18 particles with the Coulomb repulsion 1/r in a periodic 3D cell

18 identical classical particles lie in a periodic cell of volume 18, which is a right prism over a 60° rhombus, with c/a = √(8/3). They and their images interact by v(r) = 1/r, in a uniform neutralizing background. Enclose e₀, the least value of the energy per particle e.

Bounds, including those on the frustration, are rounded outwards (lower ones down, upper ones up). Gaps come from the printed bounds.

The edges are 2.335, 2.335, 3.813, and the wave exp(2πik·x) with indices (n₁ n₂ n₃) has k² = q/130.833, where q = 32n₁² + 32n₂² + 9n₃² − 32n₁n₂. Take Ewald's split v = s + w with s = erfc(√π r)/r, and let a hat denote the Fourier transform. Then e = b + ½ Σ s(r) + ½ Σ m ŵ(k). The first sum is over a particle's partners and images, averaged over particles, and the second over k ≠ 0, with m = |Σ exp(2πik·x)|²/324. The constant is b = [−ŝ(0) − w(0)]/2 = −1.5. Both sums are nonnegative, and a particle's own images give 6.22×10⁻⁹, so e₀ ≥ −1.5000.

A Bravais lattice fits if its reciprocal basis has integer indices with determinant ±18. The best found are:
basis | q | first three r (partners) | ½ Σ s | ½ Σ m ŵ | e, at most
(1 2 −2) (2 0 −1) (2 2 2) | 132, 137, 164 | 1.019 (2), 1.027 (2), 1.09 (2) | 0.03148 | 0.03544 | −1.43308
(2 0 −1) (2 2 1) (1 0 4) | 137, 137, 176 | 0.959 (2), 1.067 (2), 1.167 (2) | 0.032615 | 0.035124 | −1.43226
(1 −1 −2) (1 2 −2) (2 2 2) | 132, 132, 164 | 1.005 (2), 1.027 (2), 1.09 (2) | 0.03258 | 0.03683 | −1.4305
(1 2 2) (1 −1 2) (2 1 −2) | 132, 132, 132 | 1.005 (6), 1.348 (6), 1.49 (6) | 0.03723 | 0.04190 | −1.4208
The best of 304 numerical descents is lower by 0.00043. A particle's nearest partners average 3.78 at 1.00–1.04, 0.22 at 1.06, 0.89 at 1.08, 0.22 at 1.10, 0.44 at 1.13 and 2.67 at 1.16–1.17, and its verified energy gives e₀ ≤ −1.43351.

Following Delsarte and Yudin, move a function g(x) = Σ g_k cos(2πk·x)/18 from the first sum to the second. Both stay nonnegative if g lies below s summed over images and g_k ≥ −ŵ(k), and the bound rises by [g₀ − g(0)]/2. Linear programs find g, and Taylor bounds on boxes prove the inequality. Gaps are relative to the 0.0665 between b and the upper bound. Unused waves have g_k = 0, so their ½ Σ m ŵ is dropped, which is listed for the best trial on the same scale. The relaxed (dual) optimum can give an unused wave an impossible m ≤ −0.002, and the first with k² < 5.5 is named.
q up to | waves | lower bound | gap | dropped | violated | seconds
41 | 22 | −1.4891 | 84% | 52% | m(1 1 2) = −0.29 | 0.2
81 | 36 | −1.4790 | 68% | 52% | m(2 1 1) = −0.30 | 0.4
144 | 98 | −1.4653 | 48% | 18% | m(2 1 4) = −0.0033 | 0.4
305 | 286 | −1.44231 | 13% | under 0.1% | m(2 1 5) = −0.17 | 0.6
473 | 548 | −1.44139 | 12% | under 0.1% | m(3 3 5) = −0.083 | 1.7
617 | 784 | −1.44133 | 12% | under 0.1% | m(5 3 2) = −0.032 | 2.4
So −1.44133 ≤ e₀ ≤ −1.43351.

Some waves of the best certificate, with m averaged over those related by symmetry (uncertified; 0 means zero within the solvers' tolerance):
indices | number | q | k | ŵ | ŵ + g_k | m, relaxed | m, trial
(0 0 1) | 2 | 9 | 0.262 | 3.73 | 3.78 | 0 | 3×10⁻⁸
(1 1 0) | 6 | 32 | 0.495 | 0.604 | 0.615 | 0 | 2×10⁻⁵
(0 0 2) | 2 | 36 | 0.525 | 0.487 | 0.503 | 0 | 1×10⁻¹⁰
(1 1 1) | 12 | 41 | 0.560 | 0.380 | 0.381 | 0 | 0.0002
(1 1 2) | 12 | 68 | 0.721 | 0.120 | 0.108 | 0 | 2×10⁻⁶
(0 0 3) | 2 | 81 | 0.787 | 0.0735 | 0.0630 | 0 | 6×10⁻⁶
(2 1 0) | 6 | 96 | 0.857 | 0.0433 | 0.0254 | 0 | 5×10⁻⁶
(2 1 1) | 12 | 105 | 0.896 | 0.0319 | 0.0151 | 0 | 0.00056
(1 1 3) | 12 | 113 | 0.929 | 0.0244 | 0.0127 | 0 | 1×10⁻⁵
(2 2 0) | 6 | 128 | 0.989 | 0.0150 | 0 | 0.0084 | 3×10⁻⁵
(2 1 2) | 12 | 132 | 1.004 | 0.0133 | 0.0017 | 0 | 0.12
(2 2 1) | 12 | 137 | 1.023 | 0.0113 | 0 | 0.20 | 0.20
(0 0 4) | 2 | 144 | 1.049 | 0.00911 | 0 | 0.12 | 0.022
(2 2 2) | 12 | 164 | 1.120 | 0.00495 | 0 | 0.23 | 0.20
(1 1 4) | 12 | 176 | 1.160 | 0.00346 | 0 | 0.15 | 0.16
(2 1 3) | 12 | 177 | 1.163 | 0.00336 | 0 | 0.20 | 0.015
(2 2 3) | 12 | 209 | 1.264 | 0.00132 | 0 | 0.17 | 0.17
(3 2 0) | 12 | 224 | 1.308 | 0.000858 | 0 | 0.16 | 0.00048
(0 0 5) | 2 | 225 | 1.311 | 0.000834 | 0 | 0.25 | 0.034
Over all waves, and from unrounded values, the trial's ½ Σ (ŵ + g_k) m is 36% of the gap, with 15% from (2 1 2), and its pairs' s − g is the rest.

The infinite bcc crystal has e = −1.44423. This cell provably frustrates it, by between 0.0029 and 0.011 per particle.